The P–H spin correlation in HPF⁻ from energy bounds alone

HPF⁻ lies in the yz plane, with z pointing from P to F and H on the +y side. It has P–H = 1.46 Å, P–F = 1.74 Å and ∠HPF = 96°. Ĥ is the Coulomb Hamiltonian of 14 electrons (12 more are frozen) in 9 orbitals: 6a′² 7a′² 8a′² 2a″² 9a′² 10a′² 3a″² of Hartree–Fock (RHF) in aug-cc-pVDZ, and the 2 virtual combinations closest to the STO-3G space. Its rounded integrals define a finite-basis problem, not the continuum one. Energies are in mEh, with totals counted from E(RHF) = −440.766 Eh. The Fock levels are 6a′ −1326 (93% on F), 7a′ −574 (55% on P), 8a′ −419 (85% on F), 2a″ −412 (96% on F), 9a′ −376 (59% on F), 10a′ −189 (66% on P), 3a″ −50 (95% on P), 11a′ 521 (81% on P) and 12a′ 651 (58% on P). Percentages are uncertified weights of orbitals on atoms and, below, of vectors in excitations i → a of the RHF determinant (only the largest are listed).

ψ is the lowest of 302 ¹A′ states (in Cs), and A is the P–H spin correlation, the scalar product of the valence spins on the two atoms. Operators are projected on these states. Atomic orbitals are the valence STO-3G functions, projected on the active orbitals and Löwdin-orthogonalized. Enclose ⟨A⟩ in ψ from the concavity of the lowest energy of Ĥ + λA, using a sharp floor under the second level and these trial states, found anew at each λ in fixed orbitals: Ritz vectors in the Hartree–Fock determinant's Krylov spaces. Bounds are rounded outwards. Widths are taken from the printed bounds; other table entries, intermediate steps and diagnostics use unrounded values.

As exceptions, the worked example's bounds on ⟨A⟩, its δ, each λ* and ratios quoted in the text come from the printed numbers. The Ritz bound U is rounded up, and Temple's L down.

The RHF value is −0.355. A's spectrum lies between A₋ = −1 and A₊ = 0.25. With ψ as a trial state, the lowest ¹A′ level of Ĥ + λ(A + 0.36) obeys E₀(λ) ≤ E₀(0) + λ(⟨A⟩ + 0.36). So ⟨A⟩ is enclosed by a Ritz bound U ≥ E₀(0) and Temple's L = E − σ²/(β − E) ≤ E₀(±λ), where E and σ are a trial state's mean energy and spread. β is the second level (at λ = 0, 87% 10a′ → 11a′) rounded down, and is proved by an untimed Cholesky factorization after lifting the lowest state. λ is in mEh.

Krylov 4 (4 functions) has U = −31.03. At λ = 100, L = −39.327 − 26.140²/(338 + 39.327) ≈ −41.14, so ⟨A⟩ ≥ −0.36 + (−41.14 + 31.03)/100 ≈ −0.462. At λ = −100, L = −25.884 − 24.008²/(356 + 25.884) ≈ −27.40, so ⟨A⟩ ≤ −0.36 + (−31.03 + 27.40)/100 ≈ −0.396.
λ | E | σ | β | L | ⟨A⟩
−500 | −35.90 | 42.7 | 344 | −40.71 | ≤ −0.340
−200 | −23.87 | 27.5 | 359 | −25.85 | ≤ −0.385
−100 | −25.88 | 24.0 | 356 | −27.40 | ≤ −0.396
−50 | −28.07 | 23.3 | 353 | −29.50 | ≤ −0.390
−20 | −29.75 | 23.4 | 351 | −31.19 | ≤ −0.352
0 | −31.03 | 23.5 | 349 | −32.50 | –
20 | −32.44 | 23.9 | 347 | −33.94 | ≥ −0.506
50 | −34.79 | 24.5 | 344 | −36.38 | ≥ −0.467
100 | −39.33 | 26.1 | 338 | −41.14 | ≥ −0.462
200 | −50.76 | 30.6 | 323 | −53.27 | ≥ −0.472
500 | −103.33 | 47.0 | 253 | −109.54 | ≥ −0.518

Summed over excited states, the uncertified curvature −E₀″(0) is χ = 2×0.116²/699 (75% 9a′ → 12a′) + 2×0.180²/1117 (52% 10a′² → 12a′²) + 2×0.127²/1294 (25% 8a′ 10a′ → 12a′²) + 2×0.132²/1480 (21% 7a′ 10a′ → 12a′²) + … ≈ 0.000323. If the uncertainty δ = U − L(0) = 1.47 and χ stayed constant, ±λ would give a width of 2δ/λ + χλ, which is least, 0.062, at λ* = √(2.94/0.000323) ≈ 95. Of the actual 0.066, rounding aside, about 50% comes from curvature, 42% from the errors of L and the rest from the error of U. Upper bounds E cannot replace L: doing so at λ = ±1 would claim [−0.42735, −0.42704], and miss the true −0.42752.

For each trial space, trying round λ in a range set by λ*, the excitation gap and A's spread, and with the width in units of 0.0723, the distance from RHF's −0.3552 to the uncertified true −0.4275:
trial | dimension | ms each | δ | λ* | best λ tried | lower | upper | width
RHF | 1 | <0.1 | 130 | 900 | ±500 | A₋ | −0.1 | 12
Krylov 2 | 2 | 0.5 | 20 | 350 | ±200 | −0.61 | −0.31 | 4.1
Krylov 4 | 4 | 0.8 | 1.5 | 95 | ±100 | −0.462 | −0.396 | 0.91
Krylov 6 | 6 | 1 | 0.16 | 31 | ±20 | −0.439 | −0.416 | 0.32
Krylov 8 | 8 | 1 | 0.025 | 12 | ±10 | −0.4318 | −0.4234 | 0.12
Krylov 12 | 12 | 2 | 0.00027 | 1.3 | ±1 | −0.42795 | −0.42709 | 0.012

From Krylov 4 to Krylov 12, δ shrinks 5600-fold and the width 77-fold. The RHF value, −0.355158, is first excluded by Krylov 4, and Krylov 12 proves that correlation in this space lowers ⟨A⟩ by 0.07193 to 0.07280. ⟨A⟩ is negative, as RHF is the first to prove.

Varying P–F, with new orbitals but λ kept near its best value above, Krylov 12 gives:
P–F | RHF value | β − U | δ | λ | lower | upper
1.50 Å | −0.346 | 482 | 0.00013 | ±1 | −0.41432 | −0.41374
1.74 Å | −0.355 | 380 | 0.00027 | ±1 | −0.42795 | −0.42709
2.00 Å | −0.361 | 301 | 0.00099 | ±2 | −0.4374 | −0.4356
2.30 Å | −0.365 | 249 | 0.0048 | ±5 | −0.4441 | −0.4405
2.80 Å | −0.369 | 184 | 0.047 | ±5 | −0.457 | −0.436

So ⟨A⟩ falls at each step up to 2.30 Å.